A stack of six layers of electrons and holes

Fermions with the Coulomb interaction fill parallel planes, each with density 1/(πr_s²) and a neutralizing background in that plane, with no tunnelling. In Hartree units, we bound the ground-state energy per particle, ε, for d = 0.4, 1 and 2.

Layer | Height z | Charge | r_s | Flavours | Principal masses
1 | 0 | −1 | 0.8 | 2 | 1, 2
2 | d | 1 | 0.8 | 2 | 1, 9
3 | 3d | 1 | 1.5 | 1 | 1, 5
4 | 4d | 1 | 1 | 2 | 1
5 | 5d | 1 | 1 | 2 | 2, 10
6 | 6d | −1 | 1.5 | 4 | 0.5

Bounds on ε are rounded outwards (lower ones down, upper ones up). Gaps and the trial's gain come from the printed numbers.

A layer with ν flavours has kinetic energy at least t = 1/(ν m r_s²), and its Fermi sea has the exchange energy −8/(3π√ν r_s), with m the masses' geometric mean and exchange reduced by the ellipse. From above, each layer is independently a sea, a polarized sea or a crystal (a polarized determinant of Gaussians on a triangular lattice). Let x be its share of the particles.

Layer | Share x | t | Exchange | Best state | Kinetic | Potential
1 | 225/866 | 0.5524 | −0.745 | sea | 0.5524 | −0.7447
2 | 225/866 | 0.2604 | −0.697 | polarized | 0.5208 | −0.9861
3 | 64/866 | 0.1988 | −0.544 | sea | 0.1988 | −0.5438
4 | 144/866 | 0.5000 | −0.600 | sea | 0.5000 | −0.6002
5 | 144/866 | 0.1118 | −0.577 | polarized | 0.2236 | −0.8157
6 | 64/866 | 0.2222 | −0.283 | sea | 0.2222 | −0.2829
So Σxt = 0.3440 and ε ≤ −0.315.

From below (Onsager, Lieb–Narnhofer), smear each charge of layer i, and its background, over a ball of radius Rᵢ, and let zᵢⱼ be the layers' distances. By Newton's theorem that can only lower repulsion, and leaves attraction alone if Rᵢ + Rⱼ ≤ zᵢⱼ. The smeared energy is positive, once the self-energies 3x/(5R) are added. A sheet's potential is −2πn|z|, so unsmearing the backgrounds costs xᵢ⟨|zᵢⱼ + h − h′| − zᵢⱼ⟩/r_s,j² for each ordered pair of layers, h and h′ being heights in their balls. Within a layer that's 18xR/(35r_s²). For hollow shells 3/5 and 18/35 become 1/2 and 2/3.

d = 0.4 | 1 | 2 | 3 | 4 | 5 | 6
R | 0.2 | 0.2 | 0.88 | 0.64 | 0.24 | 0.16
R/r_s | 0.25 | 0.25 | 0.59 | 0.64 | 0.24 | 0.11
self-energy | 0.7794 | 0.7794 | 0.0504 | 0.1559 | 0.4157 | 0.2771
own background | 0.0418 | 0.0418 | 0.0149 | 0.0547 | 0.0205 | 0.0027
Opposite charges about touch for 1–2 (0.2 + 0.2 ≤ 0.4), 4–6 (0.64 + 0.16 ≤ 0.8) and 5–6 (0.24 + 0.16 ≤ 0.4). The overlap 3–4 (0.88 + 0.64 > 0.4) costs 0.0169, 4–5 (0.64 + 0.24 > 0.4) costs 0.0078, 2–3 (0.2 + 0.88 > 0.8) costs 0.0003 and 3–5 (0.88 + 0.24 > 0.8) costs 0.0003. So ε ≥ 0.3440 − 2.4579 − 0.1764 − 0.0253, which certifies −2.316.

d = 1 | 1 | 2 | 3 | 4 | 5 | 6
R | 0.5 | 0.5 | 1.2 | 0.96 | 0.57 | 0.43
R/r_s | 0.63 | 0.63 | 0.80 | 0.96 | 0.57 | 0.29
self-energy | 0.3118 | 0.3118 | 0.0370 | 0.1039 | 0.1750 | 0.1031
own background | 0.1044 | 0.1044 | 0.0203 | 0.0821 | 0.0487 | 0.0073
Opposite charges about touch for 1–2 (0.5 + 0.5 ≤ 1) and 5–6 (0.57 + 0.43 ≤ 1). The overlap 3–4 (1.2 + 0.96 > 1) costs 0.0058 and 4–5 (0.96 + 0.57 > 1) costs 0.0013. So ε ≥ 0.3440 − 1.0426 − 0.3672 − 0.0071, which certifies −1.073.

d = 2 | 1 | 2 | 3 | 4 | 5 | 6
R | 0.86 | 0.86 | 1.57 | 1.07 | 0.96 | 1.04
R/r_s | 1.1 | 1.1 | 1.0 | 1.1 | 0.96 | 0.69
self-energy | 0.1813 | 0.1813 | 0.0282 | 0.0932 | 0.1039 | 0.0426
own background | 0.1796 | 0.1796 | 0.0265 | 0.0915 | 0.0821 | 0.0176
Opposite charges about touch for 5–6 (0.96 + 1.04 ≤ 2). The overlap 3–4 (1.57 + 1.07 > 2) costs 0.0002. The remaining overlap 4–5 costs less than 0.0001. So ε ≥ 0.3440 − 0.6305 − 0.5769 − 0.0003, which certifies −0.864.

ε ≥ | d = 0.4 | d = 1 | d = 2
equal shells | −2.318 (R = 0.2) | −1.060 (R = 0.5) | −0.927 (R = 0.79)
unequal shells | −1.982 | −1.012 | −0.905
unequal balls | −2.316 | −1.073 | −0.864
best gap/0.659, the trial's gain over Σxt | 253% | 106% | 83%